Which solvable potential comes closest to a harmonic trap with a Gaussian plug?

In the continuum in three dimensions, H = −½∇² + V(r) (ħ = 1, unit mass), with V(r) = r²/2 + 20e^(−2r²). With n radial nodes, bound the levels (n = 1, ℓ = 0), (n = 0, ℓ = 2), (n = 1, ℓ = 1) and (n = 2, ℓ = 0) by pointwise comparison with solvable potentials. Errors, in brackets, are relative to the kinetic energy.

Bounds are rounded outwards (lower ones down, upper ones up). Errors and the gap come from the printed numbers.

Let U be V plus the centrifugal term. If U − W ≥ c everywhere, min–max puts each level above c plus W's level, and U − W ≤ c puts it below. Each c is proved in interval arithmetic, for rounded parameters. Only some of the forms tried are listed. On each side the last is the best, leaving aside any that barely improves on a simpler one. Errors are measured from the middle of the node count's interval.

For n = 1, ℓ = 0, U = r²/2 + 20e^(−2r²), and a validated node count gives 4.9964 < E < 4.9965, with a kinetic energy near 1.65.
- The Morse form, W = ½[α²b²(e^(−2α(r − s)) − 2e^(−α(r − s)))], has the level ½[−α²(b − n − ½)²] if b > n + ½, on the whole line, which only lowers it. With α = 0.53, s = 1.56 and b = 8.97: W = 11.300733405[e^(−1.06(r − 1.56)) − 2e^(−0.53(r − 1.56))] and U − W ≥ 12.576, tightest at r ≈ 1.3 and 3.0. Adding ½[−(0.53·7.47)²] ≈ −7.837 gives E ≥ 4.73 (16%).
- The pseudoharmonic form, W = ½[s(s − 1)/r² + b²r²], has the level ½[b(4n + 2s + 1)]. With s = 3.52 and b = 1.11: W = 4.4352/r² + 0.61605r² and U − W ≤ −1.434, tightest at r ≈ 0.78 and 2.5. Adding ½[1.11·12.04] ≈ 6.682 gives E ≤ 5.25 (15%).
- The trigonometric Rosen–Morse form, W = ½[s(s − 1)α²/sin²(αr) − bα cot(αr)], has the level ½[−b²/(2n + 2s)² + α²(n + s)²] inside a wall at π/α. With α = 0.49, s = 5.54 and b = 27.3: W = 3.01944958/sin²(0.49r) − 6.6885 cot(0.49r) and U − W ≤ 2.1264, tightest at r ≈ 1.0 and 2.9. Adding ½[3.2046² − (27.3/13.08)²] ≈ 2.95662 gives E ≤ 5.084 (5.3%).
The gap is 21%. This is how far the two best curves lie from U:
r | 0.8 | 1.2 | 2.4 | 3 | 3.5
probability inside r | 2% | 15% | 48% | 86% | 98%
Morse, below | 1.825 | 0.068 | 0.146 | 0.004 | 0.187
trigonometric Rosen–Morse, above | 0.754 | 0.064 | 0.003 | 0.0003 | 0.056

For n = 0, ℓ = 2, U = r²/2 + 20e^(−2r²) + 3/r², and a validated node count gives 3.7629 < E < 3.7630, with a kinetic energy near 1.54.
- Oscillator, with s = 3 and b = 0.973: W = 3/r² + 0.4733645r² and U − W ≥ 0.11, tightest at r ≈ 1.9. Adding ½[0.973·7] ≈ 3.406 gives E ≥ 3.51 (16%).
- Morse, with α = 0.85, s = 1.71 and b = 3.6: W = 4.6818[e^(−1.7(r − 1.71)) − 2e^(−0.85(r − 1.71))] and U − W ≥ 7.161, tightest at r ≈ 1.4 and 2.4. Adding ½[−(0.85·3.1)²] ≈ −3.4716 gives E ≥ 3.689 (4.8%).
- Pseudoharmonic, with s = 4.51 and b = 1.23: W = 7.91505/r² + 0.75645r² and U − W ≤ −2.242, tightest at r ≈ 2.1. Adding ½[1.23·10.02] ≈ 6.1623 gives E ≤ 3.93 (11%).
- Trigonometric Rosen–Morse, with α = 0.47, s = 6.22 and b = 29.2: W = 3.58613478/sin²(0.47r) − 6.862 cot(0.47r) and U − W ≤ 2.2703, tightest at r ≈ 2.1 and 3.2. Adding ½[2.9234² − (29.2/12.44)²] ≈ 1.5183 gives E ≤ 3.789 (1.7%).

For n = 1, ℓ = 1, U = r²/2 + 20e^(−2r²) + 1/r², and a validated node count gives 5.3418 < E < 5.3419, with a kinetic energy near 1.98.
- Oscillator, with s = 2 and b = 0.995: W = 1/r² + 0.4950125r² and U − W ≥ 0.024, tightest at r ≈ 2.1. Adding ½[0.995·9] ≈ 4.478 gives E ≥ 4.50 (43%).
- Morse, with α = 0.74, s = 1.62 and b = 5.17: W = 7.31837282[e^(−1.48(r − 1.62)) − 2e^(−0.74(r − 1.62))] and U − W ≥ 8.882, tightest at r ≈ 1.2 and 2.8. Adding ½[−(0.74·3.67)²] ≈ −3.688 gives E ≥ 5.19 (7.7%).
- Pseudoharmonic, with s = 3.81 and b = 1.09: W = 5.35305/r² + 0.59405r² and U − W ≤ −1.279, tightest at r ≈ 0.77 and 2.6. Adding ½[1.09·12.62] ≈ 6.878 gives E ≤ 5.60 (13%).
- Trigonometric Rosen–Morse, with α = 0.48, s = 5.81 and b = 28.4: W = 3.21939072/sin²(0.48r) − 6.816 cot(0.48r) and U − W ≤ 2.2343, tightest at r ≈ 2.1. Adding ½[3.2688² − (28.4/13.62)²] ≈ 3.1686 gives E ≤ 5.403 (3.1%).

For n = 2, ℓ = 0, U = r²/2 + 20e^(−2r²), and a validated node count gives 7.139 < E < 7.140, with a kinetic energy near 2.62.
- Oscillator, with s = 1 and b = 0.999: W = 0.4990005r² and U − W ≥ 0.005, tightest at r ≈ 2.3. Adding ½[0.999·11] ≈ 5.4945 gives E ≥ 5.49 (63%).
- Morse, with α = 0.47, s = 1.62 and b = 11.4: W = 14.354082[e^(−0.94(r − 1.62)) − 2e^(−0.47(r − 1.62))] and U − W ≥ 15.495, tightest at r ≈ 1.3 and 3.3. Adding ½[−(0.47·8.9)²] ≈ −8.749 gives E ≥ 6.74 (15%).
- Pseudoharmonic, with s = 3.43 and b = 1.05: W = 4.16745/r² + 0.55125r² and U − W ≤ −0.924, tightest at r ≈ 0.75 and 3.0. Adding ½[1.05·15.86] ≈ 8.327 gives E ≤ 7.41 (10%).
- Trigonometric Rosen–Morse, with α = 0.47, s = 5.74 and b = 30.2: W = 3.00507942/sin²(0.47r) − 7.097 cot(0.47r) and U − W ≤ 2.582, tightest at r ≈ 1.1, 2.0 and 3.4. Adding ½[3.6378² − (30.2/15.48)²] ≈ 4.714 gives E ≤ 7.30 (6.1%).

By these comparisons, the step from (n = 0, ℓ = 2) up to (n = 1, ℓ = 0) is between 0.94 and 1.40, which proves their order.